Magnetization steps of spins 1 on a pentagonal prism

All 10 sites have spin s = 1. H = Σ J Sᵢ·Sⱼ over 15 bonds:
J = 1 on 1–2, 1–5, 1–6, 2–3, 2–7, 3–4, 3–8, 4–5, 4–9, 5–10, 6–7, 6–10, 7–8, 8–9, 9–10
Bound the lowest energy E(S) of each total spin. With M the total Sᶻ, which M are provably the ground state's in H − hM?

Bounds on E(S) are rounded outwards (lower ones down, upper ones up), and the largest ε is rounded up. Gaps, steps and percentages come from the printed numbers.

The polarized state has E(10) = 15×1 = 15. A magnon Σ uᵢS⁻ᵢ lowers this by ε if εuᵢ = Σⱼ J sⱼ(uᵢ − uⱼ). Here Σⱼ J sⱼ is 3 on every site, which leads to ε(ε − 2)(ε² − 5ε + 5)²(ε² − 9ε + 19)² = 0. The largest ε is the top root of ε² − 9ε + 19, just under 5.6181 (2-fold). With each spin split into 2s spins 1/2, magnons are bosons whose hard cores and SᶻSᶻ repulsion (J > 0) only raise the energy, so E(10 − k) ≥ 15 − 5.6181k, and ε is the saturation field.

For S = 5, split H − 3M into solvable pieces, whose minima add up to a lower bound. S(A) sums the spins on the sites A, and a ⊗ b → c gives the sizes of two spins and of their sum. M′ is a piece's own M:
  0.5 S₁·S₂ − 0.5M′ is least at 1 ⊗ 1 → 0: 0.5×(−2) − 0.5×0 = −1; likewise S₁·S₅, S₂·S₃, S₃·S₄, S₄·S₅, S₆·S₇, S₆·S₁₀, S₇·S₈, S₈·S₉ and S₉·S₁₀
  0.5 S(1,7)·S(2,6) − M′ is least at 2 ⊗ 2 → 1: 0.5×(−5) − 1×1 = −3.5; likewise S(1,10)·S(5,6), S(2,8)·S(3,7), S(3,9)·S(4,8) and S(4,10)·S(5,9)
Bonds in several pieces get their full J: 2×0.5 = 1 on 1–2, 1–6 (and bonds equivalent by symmetry). The pieces' fields total 2×1 + 2×0.5 = 3 on every site. The sum is −10×1 − 5×3.5 = −27.5, so at M = S, E(S) ≥ −27.5 + 3S.

A moment bound minimizes ⟨H⟩ requiring only ⟨O†O⟩ ≥ 0 for spin polynomials O of a given degree (at degree 3, scalars and vectors on connected sites), and that S² acts as S(S+1) in the moments used. From degree 2 it also uses two facts about a sector's lowest state: ⟨[H, Sᵢ·Sⱼ×Sₖ]⟩ = 0, and ⟨[O, [H, O]]⟩ ≥ 0 for O = Σ c Sᵢ·Sⱼ. At S = 5 the sizes are 5 (<0.1 s), 76 (<0.1 s) and 361 (0.4 s) moments. Certified bounds on E(S), with the pieces retuned for each S:
S | multiplets | magnons ≥ | pieces ≥ | degree 1 ≥ | degree 2 ≥ | degree 3 ≥ | trial ≤
9 | 9 | 9.381 | 9.000 | −0.900 | 9.037 | 9.357 | 9.382
8 | 45 | 3.763 | 3.000 | −5.956 | 3.662 | 3.917 | 4.208
7 | 155 | −1.855 | −2.500 | −10.450 | −1.135 | −0.857 | −0.439
6 | 405 | −7.473 | −7.500 | −14.383 | −5.351 | −5.057 | −4.552
5 | 837 | −13.091 | −12.500 | −17.754 | −8.979 | −8.686 | −8.145
4 | 1398 | −18.709 | −15.500 | −20.563 | −12.014 | −11.730 | −11.140
3 | 1890 | −24.327 | −18.500 | −22.810 | −14.450 | −14.178 | −13.607
2 | 2025 | −29.945 | −20.000 | −24.495 | −16.247 | −16.005 | −15.520
1 | 1585 | −35.563 | −20.000 | −25.619 | −17.428 | −17.198 | −16.886
0 | 603 | −41.181 | −20.000 | −26.181 | −18.015 | −17.768 | −17.731

Relative to the spectrum's width, about 15 + 17.731 = 32.731, the worst gaps to the trial energies are 72% for magnons (at S = 0), 15% for pieces (at S = 3), 31% for degree 1 (at S = 9), 2.7% for degree 2 (at S = 4) and 1.8% for degree 3 (at S = 4).

M = S is lowest wherever its trial energy − hS is below the lower bound − hS′ of every other spin S′. That proves these steps below saturation:
  M = 0 between h = 0 and −17.198 + 17.731 = 0.533
  M = 8 between h = 4.208 + 0.857 = 5.065 and 9.381 − 4.208 = 5.173
  M = 9 between h = 9.382 − 3.917 = 5.465 and 15 − 9.382 = 5.618
The widest of these, at M = 0, spans 9.5% of the saturation field. The table leaves M = 1, 2, 3, 4, 5, 6 and 7 undecided.